Blume–Capel model on the maple-leaf lattice, with J₁, J₁′, J₁″, J₂, J₂′ and D

The infinite maple-leaf lattice consists of the integer points (x, y) with x + 3y not divisible by 7, with metric R² = x² + xy + y². Each site has a spin S = 0 or ±1, and H = Σ J SᵢSⱼ + Σ D Sᵢ², counting each pair once, with couplings labelled by symmetry class.

class | R² | example | pairs per site
1 | 1 | (1,0) to (2,0) | 1
1′ | 1 | (1,0) to (0,1) | 1
1″ | 1 | (0,1) to (1,1) | 1/2
2 | 3 | (−1,0) to (0,1) | 1
2′ | 3 | (2,0) to (0,1) | 1

Bound the ground-state energy per site, E₀, for (J₁, J₁′, J₁″, J₂, J₂′, D) = (−4, −4, 2, −1, 3, 1), (10, 5, 7, −3, −4, 1), (4, 3, 4, 1, 1, 3) and (3, 1, 1, −1, 1, 2).

With spatial averages Q = ⟨S²⟩ and C = ⟨SᵢSⱼ⟩, the energy per site is E = J₁C₁ + J₁′C₁′ + (1/2)J₁″C₁″ + J₂C₂ + J₂′C₂′ + DQ. An inequality that holds in every state of a small cluster can be averaged over all the cluster's symmetry images. That makes it a linear constraint on these moments in any configuration, periodic or not. Below, a, b, c, … are the values on a cluster's sites, in order, and brackets give the classes of their pairs. Each step adds a constraint that the last optimum violates, and minimizes E again. The steps were picked from a wider search, with the final certificate known.

For (−4, −4, 2, −1, 3, 1), E = Q − 4C₁ − 4C₁′ + C₁″ − C₂ + 3C₂′. Term by term, E ≥ −13 at the moments (Q, C₁, C₁′, C₁″, C₂, C₂′) = (0, 1, 1, −1, 1, −1).
On the pair a (−1,0), b (0,1) [in class 2], the integer N = a−b has ⟨N⟩ = 0 and ⟨N²⟩ = 2Q − 2C₂, so N(N−1) ≥ 0 gives L₁ = Q − C₂ ≥ 0. It was −1 at the last optimum; now linear programming gives E ≥ −12 at (0, 1, 1, −1, 0, −1).
On the triangle a (1,0), b (2,0), c (0,1) [ab in class 1; ac in 1′; bc in 2′], (2a−b−c)(2a−b−c−1) ≥ 0 gives L₂ = 3Q − 2C₁ − 2C₁′ + C₂′ ≥ 0. It was −5; now E ≥ −8 at (1, 1, 0, −1, 1, −1).
On the sites of L₂, −ab − ac + bc ≥ −1 in all 3³ states, so L₃ = 1 − C₁ − C₁′ + C₂′ ≥ 0. It was −1; now E ≥ −6 at (1, 1, 1, −1, 1, 1).
On (1,0), (0,1), (1,1) [ac in 1; ab in 1′; bc in 1″], (b+c−2a)(b+c−2a−1) ≥ 0 gives L₄ = 3Q − 2C₁ − 2C₁′ + C₁″ ≥ 0. It was −2; now E ≥ −5 at (1, 1, 0, −1, 1, 0).
On the sites of L₄, −ab − ac + bc ≥ −1 in all 3³ states, so L₅ = 1 − C₁ − C₁′ + C₁″ ≥ 0. It was −1; now E ≥ −4 at (1/3, 1, −1, −1, 1/3, −1).
The certificate is E + 4 = L₁ + 3L₃ + L₅, in which no term is negative. From above, a search of periodic cells suggests S = +1 everywhere. Per cell SᵢSⱼ sums to 6 over 6, 6 over 6, 3 over 3, 6 over 6 and 6 over 6 pairs, and the moments are (1, 1, 1, 1, 1, 1), so E₀ = −4.
Relative to the ordering energy (a uniformly random configuration’s energy minus this one’s), 2/3 + 4 = 14/3, the gap went 193%, 171%, 86%, 43%, 21%, 0, and dropping one constraint reopens it to 14% (L₁), 64% (L₃) or 21% (L₅).

For (10, 5, 7, −3, −4, 1), E = Q + 10C₁ + 5C₁′ + (7/2)C₁″ − 3C₂ − 4C₂′. With L₁ to L₅, E ≥ −49/2 at (1, −1, −1, −1, 1, 1).
On the sites of L₄, ab + ac + bc ≥ −1 in all 3³ states, so L₆ = 1 + C₁ + C₁′ + C₁″ ≥ 0. It was −2; now E ≥ −35/2 at (1, −1, −1, 1, 1, 1).
On (2,0), (0,1), (1,1) [ac in 1; bc in 1″; ab in 2′], −ab + ac − bc ≥ −1 in all 3³ states, so L₇ = 1 + C₁ − C₁″ − C₂′ ≥ 0. It was −2; now E ≥ −29/2 at (1, −1, 1, −1, 1, 1).
On the sites of L₂, ab − ac − bc ≥ −1 in all 3³ states, so L₈ = 1 + C₁ − C₁′ − C₂′ ≥ 0. It was −2; now E ≥ −73/6 at (1, −1/3, −1/3, −1/3, 1, 1).
The certificate is E + 73/6 = L₁ + (37/6)L₆ + (8/3)L₇ + (7/6)L₈ + 2(1 − C₂) + (1/6)(1 − C₂′). Take S = +1 where x − y ≡ 0 mod 3; otherwise S = −1 (18-site cell). Per cell SᵢSⱼ sums to −6 over 18, −6 over 18, −3 over 9, 18 over 18 and 18 over 18 pairs, which matches the optimum, so E₀ = −73/6.
Relative to the ordering energy, 2/3 + 73/6 = 77/6, the gap went 96%, 42%, 18%, 0, and dropping one constraint reopens it to 7.8% (L₁), 96% (L₆), 42% (L₇) or 18% (L₈). For general couplings the multipliers are D on L₁, (2J₁ + 2J₁′ + J₁″)/6 on L₆, (J₁ + J₁′ − J₁″)/3 on L₇, (2J₁ − 4J₁′ + J₁″)/6 on L₈, −J₂ − D on (1 − C₂) and (2J₁′ + J₁″ − 4J₁ − 6J₂′)/6 on (1 − C₂′). Varying J₂′ alone, the proof holds for J₂′ ≤ −23/6.

For (4, 3, 4, 1, 1, 3), E = 3Q + 4C₁ + 3C₁′ + 2C₁″ + C₂ + C₂′. With L₁ to L₈, E ≥ −7 at (0, −1, −1, 1, −1, −1).
On (1,0), (0,1) [in class 1′], b² + ab ≥ 0 in all 3² states, so L₉ = Q + C₁′ ≥ 0. It was −1; now E ≥ −6 at (0, −1, 0, 0, −1, −1).
On (1,0), (2,0), (1,1) [all pairs in class 1], ab + ac + bc ≥ −1 in all 3³ states, so L₁₀ = 1 + 3C₁ ≥ 0. It was −2; now E ≥ −68/15 at (1/15, −1/3, −1/15, −3/5, −1, −1).
On the sites of L₇, b² + c² + ab + ac + 2bc ≥ 0 in all 3³ states, so L₁₁ = 2Q + C₁ + 2C₁″ + C₂′ ≥ 0. It was −12/5; now E ≥ −10/3 at (2/3, −1/3, −2/3, 0, −1, −1).
On (1,0), (−1,1), (0,1) [ac, bc in 1′; ab in 2], ab + ac + bc ≥ −1 in all 3³ states, so L₁₂ = 1 + 2C₁′ + C₂ ≥ 0. It was −4/3; now E ≥ −2 at (0, −1/3, 0, −1/6, −1, 2/3).
On (1,−1), (−1,0), (0,1) [all pairs in class 2], ab + ac + bc ≥ −1 in all 3³ states, so L₁₃ = 1 + 3C₂ ≥ 0. It was −2, but (1/3, −1/3, −1/3, −1/3, −1/3, 1/3) still reaches −2.
On the sites of L₁₂, a² + c² + ab + 2ac + bc ≥ 0 in all 3³ states, so L₁₄ = 2Q + 3C₁′ + C₂ ≥ 0. It was −2/3; now E ≥ −16/9 at (7/9, −1/3, −5/9, −1/9, 1/9, −1).
On the sites of L₂, ab + ac + bc ≥ −1 in all 3³ states, so L₁₅ = 1 + C₁ + C₁′ + C₂′ ≥ 0. It was −8/9; now E ≥ −5/3 at (2/3, −1/3, −1/3, −1/3, −1/3, −1/3).
On the rhombus a (1,0), b (2,0), c (0,1), d (1,1) [ab, ad, bd in 1; ac in 1′; cd in 1″; bc in 2′], a² + c² + d² + ab + 2ac + 2ad + bc + bd + 2cd ≥ 0 in all 3⁴ states, so L₁₆ = 3Q + 4C₁ + 2C₁′ + 2C₁″ + C₂′ ≥ 0. It was −1; now E ≥ −2/3 at (2/3, −1/3, −1/3, −1/3, −1/3, 2/3).
The certificate is E + 2/3 = (1/2)L₁₂ + (1/6)L₁₃ + L₁₆. Take S = −1 where y ≡ 0 mod 2; otherwise S = +1 (12-site cell). Per cell SᵢSⱼ sums to −4 over 12, −4 over 12, −2 over 6, −4 over 12 and −4 over 12 pairs, and the moments are (1, −1/3, −1/3, −1/3, −1/3, −1/3), so E₀ = −2/3.
Relative to the ordering energy, 2 + 2/3 = 8/3, the gap went 238%, 200%, 145%, 100%, 50%, 50%, 42%, 38%, 0, and dropping one constraint reopens it to 6.8% (L₁₂), 13% (L₁₃) or 38% (L₁₆). The simpler choice of S = 0 everywhere has moments (0, 0, 0, 0, 0, 0), so the certificate's nonzero terms are L₁₂ = 1 and L₁₃ = 1, and it lies (1/2)·1 + (1/6)·1 = 2/3 above the lower bound.

For (3, 1, 1, −1, 1, 2), E = 2Q + 3C₁ + C₁′ + (1/2)C₁″ − C₂ + C₂′. With L₁ to L₁₆, E ≥ −7/6 at (0, −1/3, 0, 1, 0, −2/3).
On the sites of L₂, a² + c² + ab + 2ac + bc ≥ 0 in all 3³ states, so L₁₇ = 2Q + C₁ + 2C₁′ + C₂′ ≥ 0. It was −1, but (1/3, −1/3, 1/3, 1/3, 1/3, −1) still reaches −7/6.
On a (1,0), b (2,0), c (0,1), d (1,1), e (2,1), f (0,2), add these lines, whose means follow the arrows:
  3e² + 2(a² + f²) + b² + c² + d² → 10Q
  3(ab + ad) + 2(bd + cf) → 10C₁
  3ac + 2de → 5C₁′
  2(be + cd) → 4C₁″
  −4ef → −4C₂
  3ae + 2bc → 5C₂′
Over 3⁶ states the least sum is 0, so L₁₈ = 10Q + 10C₁ + 5C₁′ + 4C₁″ − 4C₂ + 5C₂′ ≥ 0. It was −10/3; now E ≥ −13/18 at (4/9, −1/3, 1/9, 1, 4/9, −7/9).
On (0,1), (1,1) [in class 1″], (a−b)(a−b−1) ≥ 0 gives L₁₉ = Q − C₁″ ≥ 0. It was −5/9; now E ≥ −2/3 at (2/3, −1/3, −1/3, 2/3, 2/3, −1/3).
The certificate is E + 2/3 = (2/5)L₁ + (5/12)L₁₀ + (1/4)L₁₅ + (3/20)L₁₈ + (1/10)L₁₉. Take S = −1 where x − 4y ≡ 1, 3, 4, 6, 12, 16 mod 21; S = +1 for 5, 9, 15, 17, 18, 20; otherwise S = 0 (18-site cell). Per cell SᵢSⱼ sums to −6 over 18, −6 over 18, 6 over 9, 12 over 18 and −6 over 18 pairs, which matches the optimum, so E₀ = −2/3.
Relative to the ordering energy, 4/3 + 2/3 = 2, the gap went 25%, 25%, 2.8%, 0, and dropping one constraint reopens it to 4.8% (L₁), 42% (L₁₀), 8.3% (L₁₅), 25% (L₁₈) or 2.8% (L₁₉). For general couplings the multipliers are (4J₁′ − J₁″ − 7J₂ − 4J₂′ − 2D)/5 on L₁, (4J₁ + 4J₁′ − J₁″ − 2J₂ − 8J₂′ − 2D)/12 on L₁₀, (4J₂′ − J₁″ − 2J₂ − 2D)/4 on L₁₅, J₁′ − J₂′ on L₁₇, (J₁″ + 2J₂ + 4J₂′ + 2D − 4J₁′)/20 on L₁₈ and (4J₂ + 8J₂′ + 4D − 8J₁′ − 3J₁″)/10 on L₁₉. Varying J₁″ alone, the proof holds for −2 ≤ J₁″ ≤ 4/3. Below −2 the structure is beaten by S = −1 where x − 4y ≡ 1, 3, 4, 6, 12, 16 mod 21; otherwise S = +1 (18-site cell), with moments (1, −1/3, −1/3, 1, 1, −1/3).

The searches whose results were kept took 0.5 s.